5-state Potts model on the close-packed bilayer, with J₁, J₁′ and J₂

The infinite close-packed bilayer consists of the integer points (x, y, z) with z = 0 or 1 and x − y ≡ z mod 3, with metric R² = x² + xy + y² + 2z². Each site has one of 5 colours s, and H = Σ J δ(sᵢ, sⱼ), counting each pair once, with couplings labelled by symmetry class.

class | R² | example | pairs per site
1 | 3 | (0,0,0) to (1,1,0), Δz = 0 | 3
1′ | 3 | (0,0,0) to (1,0,1), Δz = ±1 | 3/2
2 | 6 | (0,0,0) to (0,2,1) | 3/2

Bound the ground-state energy per site, E₀, for (J₁, J₁′, J₂) = (8, −5, −1), (4, −3, −2) and (3, −3, 1).

With spatial averages P = ⟨δ(sᵢ, sⱼ)⟩, the energy per site is E = 3J₁P₁ + (3/2)J₁′P₁′ + (3/2)J₂P₂. An inequality that holds in every state of a small cluster can be averaged over all the cluster's symmetry images. That makes it a linear constraint on these moments in any configuration, periodic or not. Below, a, b, c, … are the values on a cluster's sites, in order, and brackets give the classes of their pairs. Each step adds a constraint that the last optimum violates, and minimizes E again. The steps were picked from a wider search, with the final certificate known.

For (8, −5, −1), E = 24P₁ − (15/2)P₁′ − (3/2)P₂. Term by term, E ≥ −9 at the moments (P₁, P₁′, P₂) = (0, 1, 1).
On the equilateral triangle a (0,0,0), b (1,1,0), c (1,0,1) [ab in class 1; ac, bc in 1′], weights 1, 1, −1 give ⟨Σ N²⟩ = 3 + 2P₁ − 4P₁′ ≥ 1, or L₁ = 1 + P₁ − 2P₁′ ≥ 0. Here N is the total weight of the sites of one colour, and 5 integers with a given sum have the least Σ N² when as equal as possible. It was −1 at the last optimum; now linear programming gives E ≥ −21/4 at (0, 1/2, 1).
On the right triangle a (0,0,0), b (1,1,0), c (0,2,1) [ab in 1; bc in 1′; ac in 2], weights 1, 1, −1 give ⟨Σ N²⟩ = 3 + 2P₁ − 2P₁′ − 2P₂ ≥ 1, or L₂ = 1 + P₁ − P₁′ − P₂ ≥ 0. It was −1/2; now E ≥ −9/2 at (0, 1/2, 1/2).
On the regular tetrahedron a (2,−1,0), b (0,0,0), c (1,1,0), d (1,0,1) [ab, ac, bc in 1; ad, bd, cd in 1′], weights 1, 1, 1, −1 give ⟨Σ N²⟩ = 4 + 6P₁ − 6P₁′ ≥ 1+1, or L₃ = 1 + 3P₁ − 3P₁′ ≥ 0. It was −1/2; now E ≥ −7/2 at (0, 1/3, 2/3).
On the tetrahedron a (0,0,0), b (1,1,0), c (−1,2,0), d (1,0,1) [ab, ac, bc in 1; ad, bd in 1′; cd in 2], weights 1, 1, 1, −1 give ⟨Σ N²⟩ = 4 + 6P₁ − 4P₁′ − 2P₂ ≥ 1+1, or L₄ = 1 + 3P₁ − 2P₁′ − P₂ ≥ 0. It was −1/3; now E ≥ −3 at (0, 1/3, 1/3).
The certificate is E + 3 = (3/2)L₃ + (3/2)L₄ + 15P₁, in which no term is negative. From above, a search of periodic cells suggests colour 1 where 3x + z ≡ 0, 4 mod 9; colour 2 for 1, 3; otherwise colour 3 (6-site cell). Per cell 0 of 18, 3 of 9 and 3 of 9 pairs are alike, which matches the optimum, so E₀ = −3.
Relative to the ordering energy (a uniformly random configuration’s energy minus this one’s), 3 + 3 = 6, the gap went 100%, 38%, 25%, 8.3%, 0, and dropping one constraint reopens it to 13% (L₃) or 8.3% (L₄). For general couplings the multipliers are (2J₂ − J₁′)/2 on L₃, −3J₂/2 on L₄ and (6J₁ + 3J₁′ + 3J₂)/2 on P₁. Varying J₁′ alone, the proof holds for −15 ≤ J₁′ ≤ −2. Above −2 the structure is beaten by colour 1 at (0,0,0), (0,2,1); colour 2 at (1,1,0), (1,3,1); colour 3 at (3,0,0), (1,0,1); otherwise colour 4, with periods (2,2,0), (−2,4,0) (8-site cell), with moments (0, 0, 1).

For (4, −3, −2), E = 12P₁ − (9/2)P₁′ − 3P₂. With L₁ to L₄, E ≥ −3 at (0, 0, 1).
The certificate is E + 3 = (3/2)L₂ + (3/2)L₄ + 6P₁. Take colour 1 at (0,0,0), (0,2,1); colour 2 at (1,1,0), (1,3,1); colour 3 at (3,0,0), (1,0,1); otherwise colour 4, with periods (2,2,0), (−2,4,0) (8-site cell). Per cell 0 of 24, 0 of 12 and 12 of 12 pairs are alike, which matches the optimum, so E₀ = −3.
Relative to the ordering energy, 9/10 + 3 = 39/10, dropping one constraint reopens the gap to 13% (L₄). Dropping just L₂ costs nothing. The simpler choice of colour 1 where 3x + z ≡ 0, 4 mod 9; colour 2 for 1, 3; otherwise colour 3 (6-site cell) has moments (0, 1/3, 1/3), so the certificate's nonzero term is L₂ = 1/3, and it lies (3/2)·(1/3) = 1/2 above the lower bound.

For (3, −3, 1), E = 9P₁ − (9/2)P₁′ + (3/2)P₂. With L₁ to L₄, E ≥ −3/2 at (0, 1/3, 0).
The certificate is E + 3/2 = (3/2)L₃ + (9/2)P₁ + (3/2)P₂. Take colour 1 at (0,0,0), (2,1,1); colour 2 at (1,1,0), (0,2,1); colour 3 at (0,3,0), (1,0,1); otherwise colour 4, with periods (2,2,0), (−2,4,0) (8-site cell). Per cell 0 of 24, 4 of 12 and 0 of 12 pairs are alike, which matches the optimum, so E₀ = −3/2.
Relative to the ordering energy, 6/5 + 3/2 = 27/10, dropping one constraint reopens the gap to 28% (L₃). As P₁′ = 1/3 − (1/3)L₃ + P₁, any configuration within ε of E₀ has 1/3 − (2/9)ε ≤ P₁′ ≤ 1/3 + (2/9)ε.

The searches whose results were kept took under 0.01 s, with candidate clusters and inequalities already listed.